Charge transfer with three strictly correlated electrons on 11 sites of a square lattice

A finite lattice model has three electrons, at most one per site. The sites are A (1,0), B (2,0), C (3,0), D (4,0), E (0,1), F (1,1), G (2,1), H (3,1), J (4,1), K (3,2), L (4,2):

    A B C D
  E F G H J
        K L

The softened Coulomb pair energy 180/(r + 2) is rounded to w = 60, 53, 45, 42, 37, 36, 35, 32, 30, 29 at squared distances r² = 1, 2, 4, 5, 8, 9, 10, 13, 16, 17. For 0 ≤ x ≤ 0.4 the mean occupations are ρ = A 0.2, B 0.4, C 0.3, D 0.2, E x, F 0.3, G 0.4, H 0.5 − x, J 0.1 + x, K 0.4 − x, L 0.2. A plan is a mixture of configurations (lists of occupied sites) with these means, and V(x) is the least mean repulsion of any plan.

The pair energies are
   B  C  D  E  F  G  H  J  K  L
A 60 45 36 53 60 53 42 35 37 32
B    60 45 42 53 60 53 42 42 37
C       60 35 42 53 60 53 45 42
D          29 35 42 53 60 42 45
E             60 45 36 30 35 29
F                60 45 36 42 35
G                   60 45 53 42
H                      60 60 53
J                         53 60
K                            60

Lower bounds. For a potential u on the sites, let c be the least of repulsion minus summed u over the 165 configurations. Averaging over a plan gives V(x) ≥ c + Σ u_i ρ_i(x), a line of slope u_E + u_J − u_H − u_K. Each u below is optimal at the stated x, and a configuration that attains c is in brackets.
1. At x = 0, u = (16, 32, 30, 16, 0, 18, 40, 42, 18, 24, 10) has c = 127 − 70 = 57 (ACK) and Σuρ = 84 − 48x, so V ≥ 141 − 48x.
2. At x = 0.4, u = (15, 29, 28, 14, 0, 17, 33, 33, 16, 15, 5) has c = 127 − 58 = 69 (ACK) and Σuρ = 69.2 − 32x, so V ≥ 138.2 − 32x.
3. Lines 1 and 2 cross at x ≈ 0.18, where u = (14, 28, 26, 14, 0, 16, 34, 36, 18, 20, 10) has c = 127 − 60 = 67 (ACK) and Σuρ = 72.8 − 38x, so V ≥ 139.8 − 38x.
4. Lines 1 and 3 cross at x = 0.12, where u = (14, 28, 26, 14, 0, 16, 36, 38, 18, 22, 10) has c = 127 − 62 = 65 (ACK) and Σuρ = 75.4 − 42x, so V ≥ 140.4 − 42x.
5. Lines 2 and 3 cross at x ≈ 0.27, where u = (13, 27, 26, 14, 0, 15, 33, 35, 18, 19, 9) has c = 127 − 58 = 69 (ACK) and Σuρ = 70.4 − 36x, so V ≥ 139.4 − 36x.

Upper bounds. At both ends, and wherever the highest line changes, a plan attains it:
x = 0: 0.3 CFH + 0.2 AHK + 0.2 BGL + 0.1 BDK + 0.1 BGJ + 0.1 DGK costs 0.3·147 + 0.2·139 + 0.2·139 + 0.1·129 + 0.1·147 + 0.1·137 = 141.
Lines 1 and 4, x = 0.6/6 = 0.1: 0.2 BGJ + 0.2 CFK + 0.1 ADH + 0.1 AHK + 0.1 BEH + 0.1 BGL + 0.1 CGL + 0.1 DFH costs 0.2·147 + 0.2·129 + 0.1·131 + 0.1·139 + 0.1·131 + 0.1·139 + 0.1·137 + 0.1·133 = 136.2.
Lines 4 and 3, x = 0.6/4 = 0.15: 0.2 BGJ + 0.2 CFK + 0.15 BEH + 0.1 CGL + 0.1 DFH + 0.05 ADH + 0.05 ADK + 0.05 AGJ + 0.05 AHL + 0.05 BGL costs 0.2·147 + 0.2·129 + 0.15·131 + 0.1·137 + 0.1·133 + 0.05·131 + 0.05·115 + 0.05·133 + 0.05·127 + 0.05·139 = 134.1.
Lines 3 and 5, x = 0.4/2 = 0.2: 0.2 BEH + 0.2 BGJ + 0.1 ADK + 0.1 AGJ + 0.1 CFK + 0.1 CFL + 0.1 CGL + 0.1 DFH costs 0.2·131 + 0.2·147 + 0.1·115 + 0.1·133 + 0.1·129 + 0.1·119 + 0.1·137 + 0.1·133 = 132.2.
Lines 5 and 2, x = 1.2/4 = 0.3: 0.2 BGJ + 0.2 CFL + 0.1 ADH + 0.1 AGJ + 0.1 BEH + 0.1 BEJ + 0.1 CFK + 0.1 DEG costs 0.2·147 + 0.2·119 + 0.1·131 + 0.1·133 + 0.1·131 + 0.1·114 + 0.1·129 + 0.1·116 = 128.6.
x = 0.4: 0.3 BEJ + 0.2 CFL + 0.1 ADG + 0.1 AGJ + 0.1 BGJ + 0.1 CFH + 0.1 DEG costs 0.3·114 + 0.2·119 + 0.1·131 + 0.1·133 + 0.1·147 + 0.1·147 + 0.1·116 = 125.4.
Mixing neighbouring plans attains it in between, so V is exact throughout. Its greatest sag below its end-to-end chord is 1.05, and relative to that the largest gap was 52% with 2 lines and 13% with 3 or 4.

At a kink two potentials are optimal, so their difference stops a combination of counts n from fluctuating:
x | slope | in every optimal plan
0.1 | −48 → −42 | 2n(EJL) + n(ADFK) = 2
0.15 | −42 → −38 | n(GHK) = 1
0.2 | −38 → −36 | n(CDEJ) = 1
0.3 | −36 → −32 | 3n(KL) + 2n(HJ) + n(DEG) = 3
For any bias b between −48 and −42, V(x) − bx is least at x = 0.1.